Closing an energy window from both sides: 4 electrons in 6 orbitals of SiO²⁺ at 1.30 Å

SiO²⁺, with its nuclei 1.30 Å apart along z. We keep 4 electrons in 6 localized ROHF/cc-pVTZ orbitals of the triplet, and freeze the other 16. Filled in the mean field: 1 = px(O). Half filled: 2 = py(O), 3 = sp(Si). Empty: 4 = py(Si), 5 = outer πx(Si–O), 6 = outer σ(Si–O). Outer orbitals lie beyond the valence shells.

H = Σ h_pq E_pq + ½ Σ (pq|rs)(E_pq E_rs − δ_qr E_ps), where E_pq = a_p†a_q + b_p†b_q, and a and b annihilate up and down electrons. Our bounds are for this finite model, defined by these rounded integrals, with h_pq = h_qp, (pq|rs) = (qp|rs) = (rs|pq) and all others zero. All energies are in millihartree.
h11 = −2948, h22 = −2974, h33 = −2086, h44 = −1848, h55 = −1371, h66 = −1345, h15 = 302, h24 = 189, h36 = −186
(11|11) = 724, (11|22) = 670, (11|33) = 315, (11|44) = 348, (11|55) = 540, (11|66) = 364, (22|22) = 759, (22|33) = 315, (22|44) = 368, (22|55) = 511, (22|66) = 368, (33|33) = 493, (33|44) = 381, (33|55) = 297, (33|66) = 284, (44|44) = 374, (44|55) = 307, (44|66) = 285, (55|55) = 450, (55|66) = 320, (66|66) = 281
(12|12) = 35, (13|13) = 6, (14|14) = 6, (15|15) = 105, (16|16) = 7, (23|23) = 5, (24|24) = 56, (25|25) = 13, (26|26) = 8, (34|34) = 65, (35|35) = 13, (36|36) = 22, (45|45) = 5, (46|46) = 13, (56|56) = 16
(11|15) = −146, (11|24) = −103, (11|36) = 63, (22|15) = −143, (22|24) = −126, (22|36) = 66, (33|15) = −20, (33|24) = 21, (33|36) = 37, (44|15) = −29, (44|24) = 6, (44|36) = 37, (55|15) = −96, (55|24) = −69, (55|36) = 41, (66|15) = −34, (66|24) = −22, (66|36) = 31
(12|14) = −7, (12|25) = −10, (12|45) = 8, (13|16) = 3, (13|35) = −5, (13|56) = −2, (14|25) = 7, (14|45) = −2, (15|24) = 51, (15|36) = −18, (16|35) = −2, (16|56) = 1, (23|26) = 3, (23|34) = 10, (24|36) = −7, (25|45) = −3, (26|34) = 4, (26|46) = 3, (34|46) = 5, (35|56) = −3

We want a narrow window on the energy E of the lowest triplet. Is the lower bound or the trial state more at fault? The variational 2-RDM (two-electron reduced density matrix) lower bound, or bootstrap, is a semidefinite program. Its unknowns are the one- and two-body moments (expectation values), and it minimizes ⟨H⟩ under conditions that the true state meets. The moments that it finds, the minimizer, need not be those of any state. They can be taken real, and averaged over spin rotations and the changes of orbitals' signs that leave H unchanged. For an open shell, averaging over rotations makes the program smaller but the bound weaker. We start with the sum rules ⟨N⟩ = 4, ⟨E_pq N⟩ = 4⟨E_pq⟩ and ⟨S²⟩ = 2, and with ⟨O†O⟩ ≥ 0 for every O that removes two electrons (the P condition), adds two (Q) or moves one (G). At each step we try further conditions, going on to larger ones, up to a limit, if none gains much. We shortlist them by their results, and from that list keep the cheapest that gains at least three quarters as much as the best. We then try some larger trial states, and take the smallest that would gain more than that condition did. As if full CI were out of reach, we allow at most 89 coefficients.

For orbital 1, say, n1 = E11, m1 = 2 − n1, q1 = n1 − 1, S1 is its spin, and s1 and d1 project on single and double occupation. A configuration lists the number of electrons in each orbital. The upper bound comes from a cheap configuration-interaction (CI) trial state, here CI in the configurations 211000, 011020, 101110 and 110011, at −7999.733. Its main configurations, with their weights rounded down, are 211000 99.7%, 011020 0.16%, 101110 0.11%. We start from the minimizer's likeliest configuration, and add others, now and later, in order of their gains in perturbation theory. Numbers are computed in floating point unless they are called proved. Proved bounds are rounded outwards. Unproved energies and gains can be off by 1 in their last digit, as we round them so that they add up. Working uses the printed numbers, an expectation value given without working uses the unrounded moments, and a 0 may be a small number rounded.

Step 1. P, Q and G give −8002.275, which leaves a gap of 2.542. We show a few of the moments, rounded, in units of 10⁻⁴. We mostly pick ones that differ a lot from the trial state's, or that a test below depends on.
moment | meaning | trial state | minimizer
d6 | outer σ(Si–O) doubly occupied | 0 | 1
m1 | holes in px(O) | 44 | 3104
q2 | excess electrons in py(O) | −11 | 2955
s2 | py(O) singly occupied | 9989 | 7025
q2q3 | excess electrons in py(O) times excess electrons in sp(Si) | 0 | 60
E42 | an electron from py(O) to py(Si) | 0 | 514
E51E42 | electrons from px(O) to outer πx(Si–O) and from py(O) to py(Si) | −464 | −806
Against the trial state, the minimizer changes the terms of H that move no electrons by +8.74. Among the others, it saves most on moving an electron from py(O) to py(Si) (−3.81), then two electrons from px(O) and py(O) to py(Si) and outer πx(Si–O) (−3.29), then a pair from py(O) to py(Si) (−3.16).

Erdahl's T1 condition is ⟨O†O + OO†⟩ ≥ 0 for any sum O of products of three annihilators. The three-body terms cancel. T2 is like T1, but for products of a creator followed by two annihilators. The negative eigenvalues of the whole T1 matrix, over spin orbitals, add up to −253 in those units, with most weight on products of the orbitals 134 (24%), 224 (19%), 234 (11%) and 125 (10%). Those of T2 add up to −545, led by 4†24 (10%), 3†24 (9%), 2†33 (7%) and 5†15 (6%).

To find the numbered tests, we scan thousands of simple inequalities at the minimizer, and pick a few that it breaks, favouring short ones with a large estimated gain.

(1) An odd number of electrons in py(O) leaves a net spin. With Y = q2 − 2 q3 and T = S2 + 2 S6, Y + 2Tz is odd, so its square is at least 1, and averaging over rotations gives 3Y² + 4T² ≥ 3.
⟨Y²⟩ = ⟨5 − s2 − 4 s3 − 4 q2q3⟩ = 50000 − 7025 − 4(9974) − 4(60) = 2839
⟨T²⟩ = ⟨¾ s2 + 3 s6 + 4 S2·S6⟩ = ¾(7025) + 3(1) + 4(0) ≈ 5272
⟨3Y² + 4T² − 3⟩ = 3(2839) + 4(5272) − 30000 = −395, which is impossible. The trial state gives 31.

(2) X = q2 − q3 takes integer values, so X² ≥ X.
⟨X⟩ = ⟨q2 − q3⟩ = 2955 − (−17) = 2972
⟨X²⟩ = ⟨2 − s2 − s3 − 2 q2q3⟩ = 20000 − 7025 − 9974 − 2(60) = 2881
⟨½X(X − 1)⟩ = ½(2881) − ½(2972) = −45.5, which is impossible. The trial state gives 11. Mixing in 45.5/56.5 ≈ 81% of the trial state would repair it, so alone it can close at most that much of the gap.

T2′ extends T2 by letting each of its two squares add its own single annihilators, on any of the same orbitals, to O. Braces limit O to some orbitals. Three sets in braces give the orbitals for each of O's three factors. We can ask that a few orbitals have a positive reduced density matrix, with only the electron numbers and spins that the other orbitals can complete. Its higher moments are new unknowns, shared with any other condition on those orbitals.
A condition's cost is its number of Lagrange multipliers: one for an equation or inequality, and r(r + 1)/2 for each spin block with r rows, which makes 2034 for P, Q and G. Its least eigenvalue is that of its matrix at the current minimizer, in the moments' units, with a row for each distinct product of operators. Its gain is the rise in the bound when we add it and solve again. A density matrix has a row for each allowed state. Higher moments are chosen to make the least eigenvalue as large as possible, even where kept conditions share them.
To search for good orbitals for a type of condition, we estimate the gains of many choices, solve with up to three of the most promising, and list the best. Other candidates may just take the orbitals of a numbered test. In all we solve with 10 conditions, and list 7.
condition | cost | least eigenvalue | gain
(2) alone | 1 | – | 0.166
(1) alone | 1 | – | 0.124
T2 on {2,4}†{3}{3} | 3 | −18 | 0.137
density matrix of {2,3} | 14 | −10 | 0.218
density matrix of {2,3,6} | 77 | −3.0 | 0.233
T2′ on {2,3} | 81 | −17 | 0.135
T1 on {1,2,4,5} | 220 | −24 | 0.507
We keep T1 on {1,2,4,5}, and the gap falls to 2.035.

We can also lower the upper bound. The trial state has 8 coefficients, one for each spin-adapted configuration, and we try some with more.
trial state | coefficients | fall in energy
the same CI with 111010 and 021100 added | 12 | 0.345
the same CI with 111010, 021100, 200101 and 201100 added | 14 | 0.455
the same CI with 111010, 021100, 200101, 201100, 001120, 011200, 011002 and 012001 added | 18 | 0.553
CISD (up to two electrons moved from 211000) | 69 | 0.526
We move to the same CI with 111010, 021100, 200101, 201100, 001120, 011200, 011002 and 012001 added, at −8000.286, and the gap falls to 1.482.

Step 2.
moment | meaning | trial state | minimizer
m1 | holes in px(O) | 54 | 2679
q3 | excess electrons in sp(Si) | −2 | 34
s2 | py(O) singly occupied | 9984 | 7451
q3n4 | excess electrons in sp(Si) times electrons in py(Si) | −1 | −57
E42 | an electron from py(O) to py(Si) | 83 | 429

The negative eigenvalues of T1 add up to −241, led by 334 (24%), 134 (22%), 234 (22%) and 335 (14%). Those of T2 add up to −514, led by 4†24 (11%), 2†23 (7%), 1†13 (6%) and 4†14 (6%).

(3) X = 2 q3 + n4 takes integer values, so X² ≥ X.
⟨X⟩ = ⟨2 q3 + n4⟩ = 2(34) + 86 = 154
⟨X²⟩ = ⟨4 + n4 − 4 s3 + 2 d4 + 4 q3n4⟩ = 40000 + 86 − 4(9966) + 2(25) + 4(−57) = 44
⟨½X(X − 1)⟩ = ½(44) − ½(154) = −55, which is impossible. The trial state gives 4.1.

(4) An odd number of electrons in py(Si) and outer πx(Si–O) leaves a net spin. With Y = 2 q3 + n4 + n5 − 1 and T = S4 + S5, Y + 2Tz is odd, so 3Y² + 4T² ≥ 3.
⟨Y²⟩ = ⟨5 − 4 q3 − n4 − n5 − 4 s3 + 2 d4 + 2 d5 + 4 q3n4 + 4 q3n5 + 2 n4n5⟩ = 50000 − 4(34) − 86 − 55 − 4(9966) + 2(25) + 2(20) + 4(−57) + 4(−33) + 2(32) = 9653
⟨T²⟩ = ⟨¾ s4 + ¾ s5 + 2 S4·S5⟩ = ¾(37) + ¾(16) + 2(−4) ≈ 32
⟨3Y² + 4T² − 3⟩ = 3(9653) + 4(32) − 30000 = −913, which is impossible. The trial state gives 78.

We solve with 12 conditions, and list 9.
condition | cost | least eigenvalue | gain
(4) alone | 1 | – | 0.399
(3) alone | 1 | – | 0.200
(3) for every choice of orbitals | 30 | – | 0.200
(4) for every choice of orbitals | 60 | – | 0.399
density matrix of {2,3,6} | 77 | −3.6 | 0.293
density matrix of {2,3,4} | 77 | −7.8 | 0.675
T2′ on {2,3} | 81 | −10 | 0.076
density matrices of {1,3,5}, {2,3,4} and {2,3,6} | 231 | −7.8 | 1.005
T2 on {2,3,5}†{1,3}{3,5} | 276 | −10 | 0.104
The last addition has raised the gain of the density matrix of {2,3,6} from 0.233 to 0.293. We keep the density matrices of {1,3,5}, {2,3,4} and {2,3,6}, and the gap falls to 0.477.

trial state | coefficients | fall in energy
the same CI with 100111 and 000121 added | 22 | 0.004
the same CI with 100111, 000121, 010021 and 210001 added | 24 | 0.006
the same CI with 100111, 000121, 010021, 210001 and 020101 added | 25 | 0.006
CI with at most two singly occupied orbitals | 60 | −2.699
The condition gained more, so the trial state stays.

Step 3. The unit is now 10⁻⁵.
moment | meaning | trial state | minimizer
q2 | excess electrons in py(O) | −105 | 3129
s2 | py(O) singly occupied | 99841 | 96742
s3 | sp(Si) singly occupied | 99983 | 99855
S1·S3 | spin correlation of px(O) and sp(Si) | 6 | 825
E42 | an electron from py(O) to py(Si) | 833 | 1340
Against the trial state, the minimizer changes the terms of H that move no electrons by +1.36. Among the others, it saves most on moving an electron from py(O) to py(Si) (−0.62), then two electrons from px(O) and py(O) to py(Si) and outer πx(Si–O) (−0.45), then a pair from py(O) to py(Si) (−0.36).

The negative eigenvalues of T1 add up to −28, led by 115 (48%), 114 (37%), 224 (6%) and 125 (4%). Those of T2 add up to −322, led by 5†15 (23%), 3†35 (10%), 4†14 (9%) and 4†15 (8%).

(5) While sp(Si) holds one electron, the other orbitals have spin ½ or 3/2, to make 1 in all. Then S3·S = ½(S² + S3² − (S − S3)²) is 1 or −½. So S3·S ≤ s3.
⟨S3·S⟩ = ⟨¾ s3 + S1·S3 + S2·S3 + S3·S4 + S3·S5 + S3·S6⟩ = ¾(99855) + 825 + 24125 + 36 + (−4) + (−1) ≈ 99872
⟨s3 − S3·S⟩ = 99855 − 99872 = −17, which is impossible. The trial state gives 4.2.

Doublet or quartet limits O to that spin.
We solve with 12 conditions, and list 6.
condition | cost | least eigenvalue | gain
(5) for every choice of orbitals | 6 | – | 0.005
density matrix of {2,3,4} | 77 | 0 | 0.000
density matrix of {1,2,4,5} | 426 | −3.7 | 0.362
T2 on {2,4,5}†{1,2}{1,4,5} | 681 | −8.7 | 0.012
T1 on {1,2,3,4,5} | 875 | −0.83 | 0.001
doublet T2 on {1,2,4}†{1,2,5}{1,4,5} | 903 | −10 | 0.012
The last addition has cut the gain of the density matrix of {2,3,4} from 0.675 to 0.000. We keep the density matrix of {1,2,4,5}, and the gap falls to 0.115.

trial state | coefficients | fall in energy
the same CI with 100111 and 000121 added | 22 | 0.004
the same CI with 100111, 000121, 010021 and 210001 added | 24 | 0.006
the same CI with 100111, 000121, 010021, 210001 and 020101 added | 25 | 0.006
The condition gained more, so the trial state stays.

We stop here, as the gap is under 0.3.

These three additions cost 877. Leaving out each addition in turn would lose 0.000, 0.056 and 0.362. So T1 on {1,2,4,5} could now be dropped. For comparison, with the last trial state, P, Q and G would leave 0.968 with all of T1 at a cost of 2695, or 0.132 with all of T2′ at a cost of 30201.

For the member of the multiplet with Sz = S, which S₊ annihilates, instead of the average over rotations, P, Q and G alone would cost 5772 and leave an energy gap of 0.043.

For the conditions that we kept, the Lagrange multipliers write H as a constant plus terms with nonnegative expectation values (a sum-of-squares certificate, too long to print). Rounding them and the trial state, checking in exact arithmetic and rounding the result outwards proves −8000.402 ≤ E ≤ −8000.286.
Evaluating the certificate in the trial state shows where the remaining gap is, rounded so as to add up: 0.016 in P, 0.001 in Q, 0.044 in G, 0.029 in the density matrices of {1,3,5}, {2,3,4} and {2,3,6} and 0.025 in the density matrix of {1,2,4,5}. The other condition has under 0.001. Full CI, which is affordable here, gives −8000.292, so 0.006 of the gap is the trial state's own error.